Extending a lower bound as orbitals are added: 5 electrons in 5 orbitals of CH₃O···H···SiH₃ with H1 2.25 Å from O and 1.47 Å from Si

The reacting complex CH₃O···H···SiH₃, with H1 2.25 Å from O and 1.47 Å from Si, in a straight line. Bond lengths in Å: O–C 1.41. We keep 5 electrons in 5 localized ROHF/cc-pVDZ orbitals of the doublet, and freeze the other 30. Filled in the mean field: 1 = σ(O–C), 2 = σ(H1–Si). Half filled: 3 = p(O). Empty: 4 = σ*(O–C), 5 = σ*(H1–Si).

Let a_p and b_p remove an up and a down electron from orbital p, and E_pq = a_p†a_q + b_p†b_q. Then H = Σ h_pq E_pq + ½ Σ (pq|rs) (E_pq E_rs − δ_qr E_ps) is defined by these rounded integrals, with h_pq = h_qp and (pq|rs) = (qp|rs) = (rs|pq). Any others are set to zero. That can drop small repulsion integrals, apart from their mean field, which we add to h. With that and the rounding, this H is only a model of the active space. Energies are in millihartree.
h11 = −2798, h22 = −1730, h33 = −2246, h44 = −1570, h55 = −990, h12 = −12, h13 = −22, h14 = −290, h15 = −1, h23 = −56, h24 = 2, h25 = −191, h35 = 45, h45 = 2
(11|11) = 833, (11|22) = 191, (11|33) = 642, (11|44) = 692, (11|55) = 174, (22|22) = 589, (22|33) = 213, (22|44) = 181, (22|55) = 490, (33|33) = 769, (33|44) = 549, (33|55) = 194, (44|44) = 653, (44|55) = 165, (55|55) = 457
(13|13) = 52, (14|14) = 178, (23|23) = 4, (25|25) = 113, (34|34) = 26, (35|35) = 3
(11|12) = 3, (11|14) = 102, (11|15) = 3, (11|23) = 25, (11|24) = −4, (11|25) = 31, (11|35) = −29, (11|45) = 5, (22|12) = −2, (22|13) = 11, (22|14) = 15, (22|15) = −3, (22|23) = −24, (22|24) = 9, (22|25) = 89, (22|35) = 4, (22|45) = 2, (33|14) = 174, (33|15) = 4, (33|23) = 32, (33|24) = −4, (33|25) = 39, (33|34) = −3, (33|35) = −35, (33|45) = 5, (44|12) = 2, (44|14) = 28, (44|15) = 3, (44|23) = 21, (44|24) = −4, (44|25) = 28, (44|35) = −23, (44|45) = 5, (55|13) = 9, (55|14) = 14, (55|15) = −2, (55|23) = −18, (55|24) = 7, (55|25) = 69, (55|35) = 5
(12|13) = 2, (13|15) = −4, (13|25) = 3, (13|34) = 33, (13|45) = −3, (14|15) = 2, (14|23) = 8, (14|25) = 5, (14|34) = −2, (14|35) = −11, (15|34) = −2, (23|35) = −2, (25|35) = −6, (25|45) = 3, (34|45) = −2

We have numbered the empty orbitals roughly in order of falling occupation, from a preliminary diagonalization of the whole active space. We begin with orbitals 1 to 4, dropping every term of H that has another, and then bring back orbital 5. H, E₀, the operators and the sums over orbitals always refer to the orbitals kept so far.

E₀ is the lowest energy of this finite-basis H for 5 electrons with total spin 1/2. ⟨H⟩ is linear in the moments γ_pq = ⟨E_pq⟩ and Γ(pq|rs) = ⟨E_pq E_rs⟩ − δ_qr γ_ps, the spin-free one- and two-electron reduced density matrices (RDMs). As H is real, we can take the state to be real, with γ_pq = γ_qp and Γ(pq|rs) = Γ(rs|pq) = Γ(qp|sr). Minimizing ⟨H⟩ over all values of the moments that meet a chosen set of necessary conditions is a semidefinite program, and gives a lower bound (the variational 2-RDM method, or bootstrap).

Our operators are the excitations E_pq, the triplet excitations M_pq = √6 b_p†a_q, the singlet pairs S_pq = b_q a_p + b_p a_q, the triplet pairs T_pq = √6 a_q a_p, the hole pairs S† and T†, and c_p = √2 a_p and c†. The square roots only clear fractions. Averaging a state over all directions of its spin leaves γ and Γ unchanged, so we always do so, for trial states too. Then γ and Γ determine the averages of our operators' products. Normal ordering gives
⟨E_pq†E_rs⟩ = δ_pr γ_qs + Γ(qp|rs)
⟨M_pq†M_rs⟩ = 3δ_pr γ_qs − Γ(qp|rs) − 2Γ(qs|rp)

The N-representability conditions that we impose are:
- Sum rules, two for the number of electrons and one for the total spin: Σ γ_pp = 5, Σ_r Γ(pq|rr) = 4γ_pq and Σ Γ(pq|qp) = −4.
- Box bounds: 0 ≤ γ_pp ≤ 2, 0 ≤ Γ(pp|qq) ≤ 4, and any other γ is within ±1 and Γ within ±2.
- ⟨A†A⟩ ≥ 0 for each single operator A above.
- The square O†O has ⟨O†O⟩ ≥ 0 for every real combination O of the operators in a chosen basis, so that their moment matrix ⟨A†B⟩ is positive semidefinite. It has a block for each type of operator, and the constant 1 counts as type E. Complete blocks give the P (S, T), Q (S†, T†) and G (E, M) conditions.

This H is small enough to diagonalize, so we do that first. To make a trial state, we take the main kets of the exact lowest state, and optimize and round their amplitudes. This trial state, which we don't normalize, gives an upper bound. In its kets, pq creates the singlet pair a_p†b_q† + a_q†b_p†, pp creates a_p†b_p†, and a lone p creates a_p†.
ψ = 200|11 22 3⟩ − 17|22 44 3⟩ + 8|22 34 1⟩ + 3|14 22 3⟩
Its energy is U ≈ −7479.335, and its correlation energy, counted from its first ket, is 17.3. The orbitals hold 1.98, 2.00, 1.00 and 0.02 electrons. By the gap we mean U minus the lower bound, and by a gain or loss a rise or fall of the lower bound. We also solve with complete blocks beforehand, and use that bound and E₀ to judge our progress and decide when to stop.

We start with the operators that act only within orbitals {1, 4} or {2, 3}:
Complete blocks: c, c†
Block E: 1, E11, E14, E22, E23, E32, E33, E41, E44
Block M: M11, M14, M22, M23, M32, M33, M41, M44
Block S: all but S12, S13, S24 and S34
Block S†: all but S12†, S13†, S24† and S34†
Block T: T14, T23
Block T†: T14†, T23†
The bound is then −7641.0.

At each step we look for single operators or small groups that would rule out the current minimizer, and shortlist them, mainly by cheap estimates that use ψ. We try each candidate by solving again, and keep the one that raises the bound most per operator. Those that we show or work through are picked afterwards: the winner, and a sample that favours large gains and violations. Choices are made before rounding, and ties or very near ties are broken arbitrarily. Gains, losses and computed bounds follow from the rounded gaps, so a very small gain or loss shows as zero. Moments, matrix entries, weights and other diagnostics are each rounded from unrounded values, so they can disagree in the last digits, or show as zero when small. Numbers are computed in floating point unless they are called proved. Proved bounds are rounded outwards, and the windows between them come from the printed numbers, as do percentages. By the minimizer we mean the optimal moments, taken near their analytic centre if they aren't unique.

The dual solution is a certificate: it writes ⟨H⟩ as the bound plus nonnegative terms, such as weighted squares. A term's slack is its value in ψ, so the slacks add up to the gap and show where the bound, or ψ, falls short. In a tight certificate, an operator's square can therefore have a large weight only if the operator nearly annihilates ψ. A certificate's split into squares isn't unique, so squares that we quote in different places can come from different splits. In tables, O combines the new operators, and perhaps some already in the basis, so that its square has a negative average at the minimizer.

Step 1. The gap is 161.7. We try 32 candidates, and show 9.
The off-diagonal moments that lower the minimizer's energy most, relative to ψ, are Γ(13|22) = −2 (0.00 in ψ; coefficient 22 in ⟨H⟩, counting every term with this moment), Γ(22|24) = −2 (0.00 in ψ; coefficient 18 in ⟨H⟩), Γ(11|12) = −2 (0.00 in ψ; coefficient 6 in ⟨H⟩) and Γ(33|34) = 2 (0.00 in ψ; coefficient −6 in ⟨H⟩).
add | O | ⟨O†O⟩ | in ψ | gain
E24 | E24 + 0.7 E22 − 0.6 E11 | −3.6 | 0.06 | 53.6
E31 | E31 + 0.9 E22 − 0.8 E11 | −4.0 | 1.1 | 49.0
E43 | E14 − 0.8 E43 | −2.5 | 0.65 | 22.8
M12 | M11 − M12 | −12 | 0.1 | 36.6
M13 | M13 + M44 | −10 | <0.1 | 20.7
M24 | M22 − M24 | −12 | 0 | 57.5
S12 | S12 + 0.6 S11 − 0.6 S22 | −4.8 | 4.8 | 10.1
S34 | S33 − S34 | −8.0 | 0.01 | 14.4
S24† | S22† + S24† | −8.3 | 0 | 53.6
We keep M24, which moves an electron from σ*(O–C) to σ(H1–Si) and flips its spin. Since M24 puts an electron into the nearly full σ(H1–Si), it nearly annihilates ψ, and its square averages to about 0 there. The new certificate has M24 in the square of M24 − 0.67 M22 − 0.16 M14, with weight 6.4, and its cross terms with M24 supply all of the coefficient 4 of Γ(12|44) in ⟨H⟩.

Step 2. The gap is 104.2. We try 31 candidates, and show 11.
Slack in each block or other part of the certificate, leaving out any that rounds to zero: box bounds 96, E 1, M 1, c† 6.
(a) The minimizer has Γ(12|22) = 2 (0.00 in ψ; coefficient −4 in ⟨H⟩). For A = M21 and B = M22,
⟨A†A⟩ = 3γ11 − 2Γ(11|22) − Γ(12|21) = 0
⟨A†B⟩ = 3γ12 − 3Γ(12|22) = −6.00, ⟨B†B⟩ = 3γ22 − 3Γ(22|22) = 0.00
So O = A + B has ⟨O†O⟩ = −12, against 0 in ψ.
Adding M21 would constrain Γ(13|22), Γ(11|12), Γ(12|22) and Γ(14|42), whose box-bound terms have slack 44 + 12 + 8 + 4 = 68. It gains 51.1.
(b) The minimizer has Γ(13|22) = −2 (0.00 in ψ; coefficient 22 in ⟨H⟩) and Γ(11|13) = 0.88 (0.00 in ψ; coefficient 0 in ⟨H⟩). For A = E13, B = E11 and C = E22,
⟨A†A⟩ = γ33 + Γ(13|31) = 0.00
⟨A†B⟩ = γ13 + Γ(11|13) = 1.04, ⟨B†B⟩ = γ11 + Γ(11|11) = 3.95
⟨A†C⟩ = Γ(13|22) = −2, ⟨B†C⟩ = Γ(11|22) = 3.95, ⟨C†C⟩ = γ22 + Γ(22|22) = 4.00
So O = A − 0.7B + 0.7C has ⟨O†O⟩ = −4.2, against 0.03 in ψ.
Adding E13 would constrain Γ(13|22), whose box-bound term has slack 44. It gains 50.4.
(c) The minimizer has Γ(12|22) = 2 (0.00 in ψ; coefficient −4 in ⟨H⟩), γ22 = 2.00, Γ(11|22) = 3.95, Γ(12|21) = −1.97 and Γ(22|22) = 2.00. For O = M12 + M22,
⟨O†O⟩ = [3γ22 − 2Γ(11|22) − Γ(12|21)] + [3γ22 − 3Γ(22|22)] − 6Γ(12|22) = 0.07 + 0.00 − 12.00 = −11.93, against 0.1 in ψ.
Adding M12 would constrain Γ(13|22), Γ(11|12), Γ(12|22) and Γ(14|42), whose box-bound terms have slack 44 + 12 + 8 + 4 = 68. It gains 40.6.
Gains from other candidates: E24 → 4.1; E31 → 49.4; E43 → 22.8; M34 → 18.4; S12 → 10.7; S34 → 14.5; S12† → 23.4; T12† → 6.5.
We keep M21, which moves an electron from σ(O–C) to σ(H1–Si) and flips its spin. Since M21 puts an electron into the nearly full σ(H1–Si), it nearly annihilates ψ, and its square averages to about 0 there. The new certificate has M21 in the square of M21 + 0.61 M24 − 0.1 M23 + …, with weight 57, and its cross terms with M21 supply all of the coefficient 22 of Γ(13|22) in ⟨H⟩.

Steps 3 to 5, showing only what we keep:
step | gap | add | O | ⟨O†O⟩ | in ψ | gain
3 | 53.1 | M13 | M13 + M44 | −8.9 | 0.03 | 30.9
4 | 22.20 | M34 | M34 + 0.8 M33 | −7.1 | 1.9 | 20.16
5 | 2.039 | S13† | S13† + S22† | −0.079 | 0.010 | 0.386

With 5 operators added, the gap is 1.653. We stop here, and accept this gap against the 0.975 that complete blocks would leave. We try removing each operator in turn, and drop 16 that add little. We keep these, with a gap of 1.721:
Block E: 1, E11, E14, E22, E23, E32, E41
Block M: all but M12, M31, M42 and M43
Block S: S11, S33, S44
Block S†: all but S12†, S22†, S24† and S34†
Block c†: c2†, c4†

The sum-of-squares certificate for the conditions that we chose, rounded to rational numbers and verified in exact arithmetic, proves E₀ ≥ −7481.056.

With the trial state, we have proved −7481.056 ≤ E₀ ≤ −7479.334, a window of 1.722, or 10% of ψ's correlation energy. Our earlier diagonalization gave E₀ ≈ −7479.414, so the lower bound is off by 1.642 and the upper by 0.080.

Now bring back orbital 5, σ*(H1–Si). That can lower E₀, so the last lower bound need not hold.

As before, we first diagonalize H, solve with complete blocks, and make a trial state:
ψ = 200|11 22 3⟩ − 18|11 55 3⟩ − 17|22 44 3⟩ + 8|22 34 1⟩ + 3|14 22 3⟩ + 2|44 55 3⟩ + |14 22 5⟩
Its energy is U ≈ −7489.544, and its correlation energy, counted from its first ket, is 28. The orbitals hold 1.98, 1.98, 1.00, 0.02 and 0.02 electrons.

With the basis that we have, the bound is −9611.

No operator in the basis acts on the new orbital yet. So for as long as box bounds account for over 30% of the gap, we try whole classes of operators that do, and keep the class that gains most per operator if it closes at least a fifth of the gap. The gap is 2121.
Slack by part: box bounds 2063, single operators 9, E 16, M 26, S 3, S† 2, c† 2.
Terms with most slack, taking at most one from each block: 162(2 − Γ(14|55)) has 324; 125(2 + Γ(14|33)) has 248.
Off the diagonal, the energy is lowered most by Γ(14|33) = −2 (−0.01 in ψ; coefficient 348 in ⟨H⟩), Γ(22|25) = −2 (0.00 in ψ; coefficient 178 in ⟨H⟩), Γ(25|55) = −2 (0.00 in ψ; coefficient 138 in ⟨H⟩) and Γ(25|25) = −2 (−0.18 in ψ; coefficient 113 in ⟨H⟩).
add | gain
E15, E25, E35, E45 | 581
E15, E25, E35, E45, E51, E52, E53, E54, E55 | 1870
E51, E52, E53, E54 | 561
M15, M25, M35, M45 | 830
M15, M25, M35, M45, M51, M52, M53, M54, M55 | 1713
M51, M52, M53, M54 | 699
S15, S25, S35, S45, S55 | 373
S15†, S25†, S35†, S45†, S55† | 497
T15, T25, T35, T45 | 18
T15†, T25†, T35†, T45† | 25
We keep E15, E25, E35, E45, E51, E52, E53, E54 and E55.

The gap is 251.0.
Slack by part: box bounds 208, single operators 5, E 15, M 20, S† 1, c† 2.
Terms with most slack: 24(2 − Γ(33|35)) has 48; 18(2 − Γ(25|44)) has 37.
Off the diagonal, the energy is lowered most by Γ(25|33) = −2 (0.00 in ψ; coefficient 78 in ⟨H⟩), Γ(33|35) = 2 (0.00 in ψ; coefficient −70 in ⟨H⟩) and Γ(25|25) = −0.45 (−0.18 in ψ; coefficient 113 in ⟨H⟩).
add | gain
M15, M25, M35, M45 | 192.9
M15, M25, M35, M45, M51, M52, M53, M54, M55 | 241.0
M51, M52, M53, M54 | 174.4
S15, S25, S35, S45, S55 | 95.6
S15†, S25†, S35†, S45†, S55† | 160.3
T15, T25, T35, T45 | 25.8
T15†, T25†, T35†, T45† | 0.8
We keep M15, M25, M35 and M45.

The gap is 58.1.
Slack by part: box bounds 30, single operators 3, E 13, M 12.
Terms with most slack: 8.0(2 − Γ(13|15)) has 16; 6.0(2 + Γ(13|52)) has 12; the square of E25 + 0.21 E52 + 0.12 E14 − 0.21 + … with weight 255 has 8.
Off the diagonal, the energy is lowered most by Γ(25|33) = −0.33 (0.00 in ψ; coefficient 78 in ⟨H⟩), Γ(25|25) = −0.41 (−0.18 in ψ; coefficient 113 in ⟨H⟩) and Γ(33|35) = 0.23 (0.00 in ψ; coefficient −70 in ⟨H⟩).
add | gain
M51, M52, M53, M54 | 47.7
M51, M52, M53, M54, M55 | 48.1
S15, S25, S35, S45, S55 | 20.0
S15†, S25†, S35†, S45†, S55† | 31.1
T15, T25, T35, T45 | 0.7
T15†, T25†, T35†, T45† | 0.6
We keep M51, M52, M53 and M54.

If a square averages to −v at the minimizer, forcing it up to zero should raise the bound by about kv²/2, where k is its stiffness. A new operator often gains more than that, since it allows other squares too. One extra solve gives the stiffness of every square: 1/k = gᵀ(∇²Φ)⁻¹g, where g is the gradient of that average with respect to the independent moments, and Φ = −μ Σ log det is the interior-point solver's barrier, summed over the blocks and scalar inequalities, at the central path's point with μ = gap/200. These estimates can be a poor guide, so we leave them out at steps where box bounds account for much of the gap.

Step 1. The gap is 10.38. We try 41 candidates, and show 8.
Off the diagonal, the energy is lowered most by Γ(14|14) = −0.197 (−0.169 in ψ; coefficient 178 in ⟨H⟩), Γ(13|34) = −0.14 (−0.06 in ψ; coefficient 66 in ⟨H⟩), Γ(33|35) = 0.06 (0.00 in ψ; coefficient −70 in ⟨H⟩) and Γ(25|25) = −0.212 (−0.179 in ψ; coefficient 113 in ⟨H⟩).
add | lowest eigenvector of the enlarged matrix | eigenvalue −v | eigenvector's square in ψ | k | kv²/2 | gain
E13 | 0.7 E13 + 0.7 E25 + 0.1 E52 + 0.07 E23 + … | −0.25 | 0.020 | 88 | 2.8 | 2.91
E31 | 0.7 E25 − 0.6 E15 + 0.2 E31 + 0.1 E52 + … | −0.067 | 0.070 | 500 | 1.1 | 1.25
E33 | 0.7 E33 − 0.6 E35 + 0.3 E25 − 0.3 E11 + … | −0.054 | 0.010 | 760 | 1.1 | 2.51
E34 | 0.7 E34 − 0.5 E25 − 0.4 E54 − 0.2 E23 + … | −0.032 | 0.013 | 570 | 0.29 | 0.48
E44 | 0.6 E44 + 0.5 E35 − 0.4 E25 + 0.4 E11 + … | −0.036 | 0.0091 | 1800 | 1.2 | 2.51
M12 | 0.7 M12 − 0.6 M35 − 0.4 M14 − 0.1 M23 + … | −0.39 | 0.033 | 4.8 | 0.37 | 1.29
M31 | 0.9 M15 − 0.2 M34 − 0.2 M24 + 0.2 M31 + … | −0.091 | 0.11 | 280 | 1.2 | 1.09
S35 | 0.7 S35 − 0.6 S33 − 0.3 S44 − 0.08 S11 | −0.11 | 0.019 | 210 | 1.3 | 1.23
We keep E13, which moves an electron from p(O) to σ(O–C).

Step 2. The gap is 7.47. We try 40 candidates, and show 10.
Slack by part: single operators 0.8, E 3.0, M 3.6, S† 0.1.
Off the diagonal, the energy is lowered most by Γ(13|34) = −0.13 (−0.06 in ψ; coefficient 66 in ⟨H⟩), Γ(14|14) = −0.191 (−0.169 in ψ; coefficient 178 in ⟨H⟩) and Γ(33|35) = 0.05 (0.00 in ψ; coefficient −70 in ⟨H⟩).
add | eigenvector | −v | in ψ | k | kv²/2 | gain
E33 | 0.7 E35 − 0.7 E33 + 0.2 E11 − 0.2 E25 + … | −0.047 | 0.0090 | 1000 | 1.1 | 1.90
E42 | 0.8 E35 + 0.3 E11 + 0.1 E42 − 0.4 + … | −0.018 | 0.031 | 280 | 0.05 | 0.28
E44 | 0.6 E35 + 0.6 E44 + 0.3 E11 − 0.3 E22 + … | −0.034 | 0.010 | 2000 | 1.2 | 1.90
M12 | 0.7 M12 − 0.7 M14 − 0.3 M23 + 0.1 M25 + … | −0.27 | 0.029 | 2.6 | 0.09 | 0.22
M31 | 0.9 M15 − 0.3 M34 − 0.2 M24 + 0.1 M31 + … | −0.059 | 0.078 | 160 | 0.28 | 0.37
S23 | 0.9 S44 + 0.3 S33 + 0.09 S11 − 0.07 S23 | −0.0052 | 0.0060 | 320 | <0.01 | 0.02
S35 | 0.7 S35 − 0.6 S33 − 0.3 S44 − 0.07 S11 | −0.10 | 0.014 | 260 | 1.3 | 0.90
S45 | 0.7 S33 + 0.7 S45 + 0.08 S44 + … | −0.014 | 0.0001 | 12 | <0.01 | 0.01
S55 | 0.7 S33 + 0.7 S55 − 0.3 S44 − 0.06 S11 | −0.066 | 0.019 | 22 | 0.05 | 0.13
S22† | 0.7 S33† + 0.7 S22† + 0.3 S13† + … | −0.19 | 0.016 | 22 | 0.40 | 0.29
We keep E33, which counts the electrons in p(O).

Step 3. The gap is 5.57. We try 38 candidates.
Slack by part: single operators 0.1, E 2.4, M 3.0, S† 0.1.
Terms with most slack: the square of M14 + 0.32 M44 + 0.28 M11 − 0.09 M41 + … with weight 236 has 1.4; the square of E13 + 0.45 E25 + 0.27 E14 − 0.18 + … with weight 38 has 1.1.
Off the diagonal, the energy is lowered most by Γ(13|34) = −0.11 (−0.06 in ψ; coefficient 66 in ⟨H⟩), Γ(11|35) = 0.05 (0.00 in ψ; coefficient −58 in ⟨H⟩) and Γ(24|33) = 0.29 (0.00 in ψ; coefficient −8 in ⟨H⟩).
As a check, we then solve for each operator not yet in block E, with these gains: E12 → 0.19; E21 → 0.06; E24 → 0.30; E31 → 0.36; E34 → 0.12; E42 → 0.46; E43 → 0.72; E44 → 0.00.
And for each not yet in block M: M12 → 0.19; M31 → 0.36; M42 → 0.42; M43 → 0.26; M55 → 0.14.
And for each not yet in block S: S12 → 0.03; S13 → 0.01; S14 → 0.04; S15 → 0.00; S22 → 0.00; S23 → 0.02; S24 → 0.00; S25 → 0.01; S34 → 0.01; S35 → 0.29; S45 → 0.00; S55 → 0.14.
And for each not yet in block S†: S12† → 0.10; S15† → 0.00; S22† → 0.29; S24† → 0.18; S25† → 0.04; S34† → 0.09; S35† → 0.47; S45† → 0.00; S55† → 0.10.
The best of these is also the best of our candidates. We keep E43, which moves an electron from p(O) to σ*(O–C). To see why E13 and E43 go together, note that E13|22 34 1⟩ = −E43|11 22 3⟩ and E13|14 22 3⟩ = −E43|11 22 3⟩. In ψ, |22 34 1⟩, |14 22 3⟩ and |11 22 3⟩ have amplitudes 8, 3 and 200, so they cancel in E13 + 0.055 E43. Its square averages to 0.0066 in ψ, against 0.010 for E13 alone. The new certificate has E43 in the square of E13 + 0.42 E22 + 0.1 E43 − 1.02 + …, with weight 57, and its cross terms with E43 supply 12 of the coefficient 66 of Γ(13|34) in ⟨H⟩.

Step 4. The gap is 4.85. We try 36 candidates, and show 7.
add | eigenvector | −v | in ψ | k | kv²/2 | gain
E24 | 0.8 E24 − 0.5 E33 + 0.3 E11 − 0.07 E22 + … | −0.091 | 0.019 | 5.9 | 0.02 | 0.26
E31 | 0.8 E15 − 0.5 E25 − 0.1 E31 + 0.1 E23 + … | −0.019 | 0.020 | 1200 | 0.22 | 0.29
E42 | 0.6 E33 − 0.5 E22 − 0.4 E55 − 0.07 E42 + … | −0.0092 | 0.011 | 1400 | 0.06 | 0.45
M31 | 0.9 M15 − 0.2 M34 − 0.2 M25 + 0.1 M31 + … | −0.047 | 0.062 | 150 | 0.17 | 0.21
S35 | 0.7 S35 − 0.6 S44 − 0.2 S33 − 0.1 S11 | −0.040 | 0.014 | 250 | 0.20 | 0.15
S55 | 0.7 S33 + 0.7 S55 + … | −0.14 | 0.015 | 20 | 0.20 | 0.14
S22† | 0.7 S33† + 0.7 S22† + 0.1 S13† + … | −0.16 | 0.015 | 8.6 | 0.11 | 0.29
We keep E42, which moves an electron from σ(H1–Si) to σ*(O–C).

With 21 operators added, the gap is 4.40. We stop here, and accept this gap against the 2.615 that complete blocks would leave. We try removing each operator in turn, and drop E54, M51, M53, S13†, c2† and c4†, which add little. The gap is then 4.54.

The sum-of-squares certificate for the conditions that we chose, rounded to rational numbers and verified in exact arithmetic, proves E₀ ≥ −7494.09. These are some of its main squares:
weight | operator | slack
653 | E22 + 0.98 E55 + 0.33 E33 − 2.19 + … | 0.24
258 | E25 + 0.1 E52 − 0.05 E35 + 0.03 E14 + … | 0.14
253 | M14 − 0.09 M41 − 0.06 M33 − 0.05 M35 + … | 0.37
201 | E14 + 0.54 E33 − 0.1 E35 − 0.65 + … | 0.49
110 | M25 − 0.1 M52 − 0.06 M22 − 0.04 M35 + … | 0.06
The sum E22 + E55 counts the electrons in σ(H1–Si) and σ*(H1–Si) together, and that number fluctuates much less than its parts: its variance is 0.00005 in ψ, against 0.032 for E22 alone.

With the trial state, we have proved −7494.09 ≤ E₀ ≤ −7489.54, a window of 4.55, or 16% of ψ's correlation energy. Our earlier diagonalization gave E₀ ≈ −7489.85, so the lower bound is off by 4.24 and the upper by 0.31.

Here is a summary, with the gaps that complete blocks would leave, alone and with the T1 and T2 conditions (⟨O†O + OO†⟩ ≥ 0 for every cubic O):
orbitals | operators kept | gap | with P, Q and G | with T1 and T2 too
4 | 30 | 1.721 | 0.975 | 0.079
5 | 45 | 4.54 | 2.615 | 0.334